A relativistic kinetic energy with a quadratic-plus-quartic potential in three dimensions

(a) A particle in three dimensions has H = √(p² + M²) + V with M = 0 and V = r⁴ + 2r² (ħ = c = 1). Enclose its lowest energy E₀.
(b) As in (a), with M = 1/2.
(c) As in (a), with M = 2.

Bounds are rounded outwards (lower ones down, upper ones up), and Kato's constant is rounded down. Gaps and percentages come from the rounded numbers as printed.

(a) As e^(−t|p|) preserves positivity, Barta's |p| ≥ (|p|φ)/φ holds for φ > 0. On the Poisson kernel b(b² + r²)^(−2), and on its integral over b, |p| acts as −∂/∂b.

Kato's inequality has the constant 2/π > 5/8 here, so |p| ≥ (5/8)/r. With U = V + (5/8)/r,
  r(U − 9/5) = r⁵ + 2r³ − 9r/5 + 5/8 = (r − 1/2)²(r³ + r² + 11r/4 + 5/2) + r/80 ≥ 0
so E₀ ≥ 9/5 = 1.8.

φ = (1/4 + r²)^(−1) gives |p| ≥ 1/(1/4 + r²). With U = V + 1/(1/4 + r²),
  (4r² + 1)(U − 62/25) = 4r⁶ + 9r⁴ − 198r²/25 + 38/25 = (r² − 2/5)²(4r² + 47/10) + (15/2)(r² − 8/25)² ≥ 0
so E₀ ≥ 62/25 = 2.48.

φ = (16/25 + r²)^(−2) gives |p| ≥ (12/5 − 5r²/4)/(16/25 + r²). With U = V + (12/5 − 5r²/4)/(16/25 + r²),
  (25r² + 16)(U − 139/50) = 25r⁶ + 66r⁴ − 275r²/4 + 388/25 = 25r²(r² − 1/2)² + 91(r² − 75/182)² + 607/9100 ≥ 0
so E₀ ≥ 139/50 = 2.78.

Upper bound. The state ψ = e^(−a²r²/2) has ⟨H⟩ = 2a/√π + 15/(4a⁴) + 3/a². That is least near a = 2.04, and a = 2 gives E₀ ≤ 4/√π + 15/64 + 3/4 = 63/64 + 4/√π < 3.242.

So 2.780 ≤ E₀ ≤ 3.242, a gap of 14% of the height above M + min V (3.24). Numerically (uncertified) E₀ ≈ 3.2381. On the same scale the lower bounds 1.800, 2.480 and 2.780 miss it by 44%, 23% and 14%, and the upper by 0.12%.

(b) By Cauchy–Schwarz, √(p² + M²) ≥ k|p| + M√(1 − k²) for 0 ≤ k ≤ 1.

Kato's inequality has the constant 2/π > 5/8 here, so |p| ≥ (5/8)/r. With k = 12/13 and U = V + (12/13)((5/8)/r),
  r(U − 5/3) = r⁵ + 2r³ − 5r/3 + 15/26 = (r − 1/2)²(r³ + r² + 100r/39 + 30/13) + 29r³/156 + r²/156 ≥ 0
so E₀ ≥ 5/3 + 5/26 = 145/78 > 1.85.

φ = (1/4 + r²)^(−1) gives |p| ≥ 1/(1/4 + r²). With k = 24/25 and U = V + (24/25)(1/(1/4 + r²)),
  (4r² + 1)(U − 12/5) = 4r⁶ + 9r⁴ − 38r²/5 + 36/25 = (r² − 1/3)²(4r² + 1259/111) + (12/37)(r² − 67/90)² ≥ 0
so E₀ ≥ 12/5 + 7/50 = 127/50 = 2.54.

φ = (16/25 + r²)^(−2) gives |p| ≥ (12/5 − 5r²/4)/(16/25 + r²). With k = 24/25 and U = V + (24/25)((12/5 − 5r²/4)/(16/25 + r²)),
  (25r² + 16)(U − 27/10) = 25r⁶ + 66r⁴ − 131r²/2 + 72/5 = 25r²(r² − 1/2)² + 91(r² − 41/104)² + 1069/4160 ≥ 0
so E₀ ≥ 27/10 + 7/50 = 71/25 = 2.84.

Upper bound. The state ψ = e^(−a²r²/2) has ⟨H⟩ ≤ √(3a²/2 + 1/4) + 15/(4a⁴) + 3/a², by concavity of the root. That is least near a = 2.01, and a = 2 gives E₀ ≤ 5/2 + 15/64 + 3/4 = 223/64 < 3.49.

So 2.84 ≤ E₀ ≤ 3.49, a gap of 23% of the height above M + min V (2.80). Numerically (uncertified) E₀ ≈ 3.304. On the same scale the lower bounds 1.85, 2.54 and 2.84 miss it by 52%, 27% and 17%, and the upper by 6.6%.

(c) Kato's inequality has the constant 2/π > 5/8 here, so |p| ≥ (5/8)/r. With k = 3/5 and U = V + (3/5)((5/8)/r),
  r(U − 19/16) = r⁵ + 2r³ − 19r/16 + 3/8 = r(r − 1/2)²(r² + r + 11/4) + (5/2)(r − 3/8)² + 3/128 ≥ 0
so E₀ ≥ 19/16 + 8/5 = 223/80 > 2.78.

φ = (1/4 + r²)^(−1) gives |p| ≥ 1/(1/4 + r²). With k = 3/5 and U = V + (3/5)(1/(1/4 + r²)),
  (4r² + 1)(U − 7/4) = 4r⁶ + 9r⁴ − 5r² + 13/20 = 4r²(r² − 1/4)² + 11(r² − 21/88)² + 83/3520 ≥ 0
so E₀ ≥ 7/4 + 8/5 = 67/20 = 3.35.

φ = (9/16 + r²)^(−2) gives |p| ≥ (9/4 − 4r²/3)/(9/16 + r²). With k = 4/5 and U = V + (4/5)((9/4 − 4r²/3)/(9/16 + r²)),
  (16r² + 9)(U − 759/320) = 16r⁶ + 41r⁴ − 2221r²/60 + 477/64 = (r² − 3/8)²(16r² + 53) + 29r²/60 ≥ 0
so E₀ ≥ 759/320 + 6/5 = 1143/320 > 3.57.

Upper bound. The state ψ = e^(−a²r²/2) has ⟨H⟩ ≤ √(3a²/2 + 4) + 15/(4a⁴) + 3/a², by concavity of the root. That is least near a = 2.13, and a = 2 gives E₀ ≤ √10 + 15/64 + 3/4 = 63/64 + √10 < 4.15.

So 3.57 ≤ E₀ ≤ 4.15, a gap of 28% of the height above M + min V (2.04). Numerically (uncertified) E₀ ≈ 4.036. On the same scale the lower bounds 2.78, 3.35 and 3.57 miss it by 62%, 34% and 23%, and the upper by 5.6%.